Sums of squares for a spin-½ chain with XZX, XX, XZ and ZX terms

Each site n ∈ ℤ has a spin ½, with Pauli matrices Xₙ, Yₙ, Zₙ, and

H = Σₙ [−XₙZₙ₊₁Xₙ₊₂ + XₙXₙ₊₁ + XₙZₙ₊₁ + ZₙXₙ₊₁].

Bound the ground-state energy per site, e, by writing H as a constant plus squares.

Bounds are rounded outwards (lower ones down, upper ones up). Gaps come from the printed numbers, unless stated otherwise.

Term by term, e ≥ −4. Anticommuting terms do better, with a term shared among its translates where that helps: (0.5X₁Z₂ + 0.5X₂Z₃)² = 0.5 and (−X₁Z₂X₃ + X₂X₃ + Z₃X₄)² = 3, so e ≥ −√0.5 − √3 ≥ −2.440.

A square A†A has a nonnegative mean, and a Pauli string's lies in [−1, 1]. Write ≃ for equality once summed over translates.
A = 1 − 10X₂ − 8X₃ − 5Z₃ − 4X₂X₃ + 5Z₃X₄ − 6X₁Z₂X₃ has A†A = 267 + 44X₂ + 64X₃ − 10Z₃ − 50X₄ + 96X₁Z₂ + 152X₂X₃ + 100X₂Z₃ + 10Z₃X₄ − 12X₁Z₂X₃ − 100X₂Z₃X₄ ≃ 267 + 58X₁ − 10Z₁ + 152X₁X₂ + 196X₁Z₂ + 10Z₁X₂ − 112X₁Z₂X₃.
B = 10 − X₃ + Z₃ + 3X₂X₃ + 5Z₂X₃ + 6Z₃X₄ − 5X₁Z₂X₃ has B†B = 197 − 50X₁ − 6X₂ − 10Z₂ − 20X₃ + 20Z₃ + 12X₄ + 10X₁Z₂ + 60X₂X₃ + 100Z₂X₃ + 120Z₃X₄ − 100X₁Z₂X₃ ≃ 197 − 64X₁ + 10Z₁ + 60X₁X₂ + 10X₁Z₂ + 220Z₁X₂ − 100X₁Z₂X₃.
The summand of H is then ≃ 0.00487 A†A + 0.00432 B†B − 2.15133 − 0.00598 X₁ + 0.0055 Z₁ + 0.00056 X₁X₂ + 0.00228 X₁Z₂ + 0.0009 Z₁X₂ − 0.02256 X₁Z₂X₃, so e ≥ −2.18911, after subtracting the sizes of the leftover strings.

A better choice:
C = 7 − 2X₂ − 2X₃ − 2Z₃ + 2X₂X₃ + 3Z₂X₃ + 5Z₃X₄ + X₂X₄ − 4X₁Z₂X₃ has C†C = 116 − 24X₁ − 36X₂ − 12Z₂ − 36X₃ − 28Z₃ − 24X₄ + 16X₁Z₂ + 36X₂X₃ + 18X₂Z₃ + 42Z₂X₃ + 4X₃X₄ + 70Z₃X₄ + 14X₂X₄ − 56X₁Z₂X₃ − 4X₂X₃X₄ − 24X₂Z₃X₄ ≃ 116 − 120X₁ − 40Z₁ + 40X₁X₂ + 34X₁Z₂ + 112Z₁X₂ + 14X₁X₃ − 4X₁X₂X₃ − 80X₁Z₂X₃.
D = 3 + 7X₂ + 5X₃ + 9Z₃ − 2X₁Z₂ + 2Z₂X₃ − 5X₂X₄ + X₁Z₂X₃ + 6X₁Z₂Z₃ has D†D = 234 + 4X₁ + 42X₂ + 20Z₂ + 26X₃ + 30Z₃ − 70X₄ + 106X₁Z₂ + 70X₂X₃ + 126X₂Z₃ + 12Z₂X₃ − 8X₁X₃ − 30X₂X₄ − 14X₁Z₂X₃ − 50X₂X₃X₄ − 90X₂Z₃X₄ ≃ 234 + 2X₁ + 50Z₁ + 70X₁X₂ + 232X₁Z₂ + 12Z₁X₂ − 38X₁X₃ − 50X₁X₂X₃ − 104X₁Z₂X₃.
E = 1 + 4X₂ + 2Z₂ + 6X₃ − 2X₁Z₂ + 4X₂X₃ + Z₂X₃ + 2X₂X₄ + X₁Z₂X₃ has E†E = 83 − 6X₁ + 56X₂ + 16Z₂ + 44X₃ + 16X₄ + 8X₁Z₂ + 56X₂X₃ + 26Z₂X₃ + 16X₃X₄ + 4X₂X₄ − 22X₁Z₂X₃ + 24X₂X₃X₄ ≃ 83 + 110X₁ + 16Z₁ + 72X₁X₂ + 8X₁Z₂ + 26Z₁X₂ + 4X₁X₃ + 24X₁X₂X₃ − 22X₁Z₂X₃.
The summand of H is then ≃ 0.0066 C†C + 0.003 D†D + 0.0072 E†E − 2.0652 − 0.006 X₁ − 0.0012 Z₁ + 0.0076 X₁X₂ + 0.022 X₁Z₂ + 0.0376 Z₁X₂ − 0.0072 X₁X₃ + 0.0036 X₁X₂X₃ − 0.0016 X₁Z₂X₃, so e ≥ −2.152, after subtracting the sizes of the leftover strings.

Matrix-product states of bond dimension χ give e ≤ −1.936 (χ = 2) and −1.943 (χ = 4 to 32). From its unrounded means, the best has ⟨C†C⟩ = 10.9, ⟨D†D⟩ = 14.7 and ⟨E†E⟩ = 5.76. With their weights these contribute 0.072 + 0.044 + 0.041 = 0.157 to its excess of about 0.209 over −2.152, and the leftover strings the rest. The best product state found has −1.840, which puts the correlation energy at about 0.103. Gaps to −1.943 below are fractions of that.

A semidefinite program finds the best squares built from all strings, of limited length, in a window of sites, with leftover terms of H bounded by their size:

most factors | most sites spanned | window | strings | e ≥ | gap | time
1 | 1 | 4 | 13 | −3.237 | 13× | 0.01 s
1 | 1 | 12 | 37 | −3.237 | 13× | 0.02 s
2 | 2 | 4 | 40 | −2.016 | 71% | 0.03 s
2 | 2 | 10 | 112 | −1.987 | 43% | 0.3 s
2 | 3 | 6 | 100 | −1.971 | 27% | 0.2 s
3 | 3 | 4 | 112 | −2.015 | 70% | 0.1 s
3 | 3 | 6 | 208 | −1.970 | 26% | 2 s
2 | 3 | 10 | 184 | −1.965 | 21% | 2 s

So −1.965 ≤ e ≤ −1.943. The lower bound comes from the row (2, 3, 10), by a separate certificate that is not printed. The row (2, 3, 6) falls from −1.971 to −1.974 when the squares may not use Xₙ anywhere, −1.972 without XₙXₙ₊₂, −1.972 without YₙXₙ₊₁, −1.972 without XₙYₙ₊₁, −1.972 without Zₙ and −1.97101 without XₙXₙ₊₁. Dropping XₙZₙ₊₁ or ZₙXₙ₊₁ alone widens its unrounded gap by under 3%. Other strings, which it uses no more than these, were not tested.

uncertified mean | best row's optimum | trial state
XₙZₙ₊₁Xₙ₊₂ | 0.556 | 0.592
XₙXₙ₊₁ | −0.360 | −0.308
XₙZₙ₊₁ | −0.524 | −0.522
ZₙXₙ₊₁ | −0.524 | −0.522
Xₙ | −0.293 | −0.313
Zₙ | 0.330 | 0.303
XₙXₙ₊₂ | 0.484 | 0.422
XₙXₙ₊₁Xₙ₊₂ | 0.132 | 0.147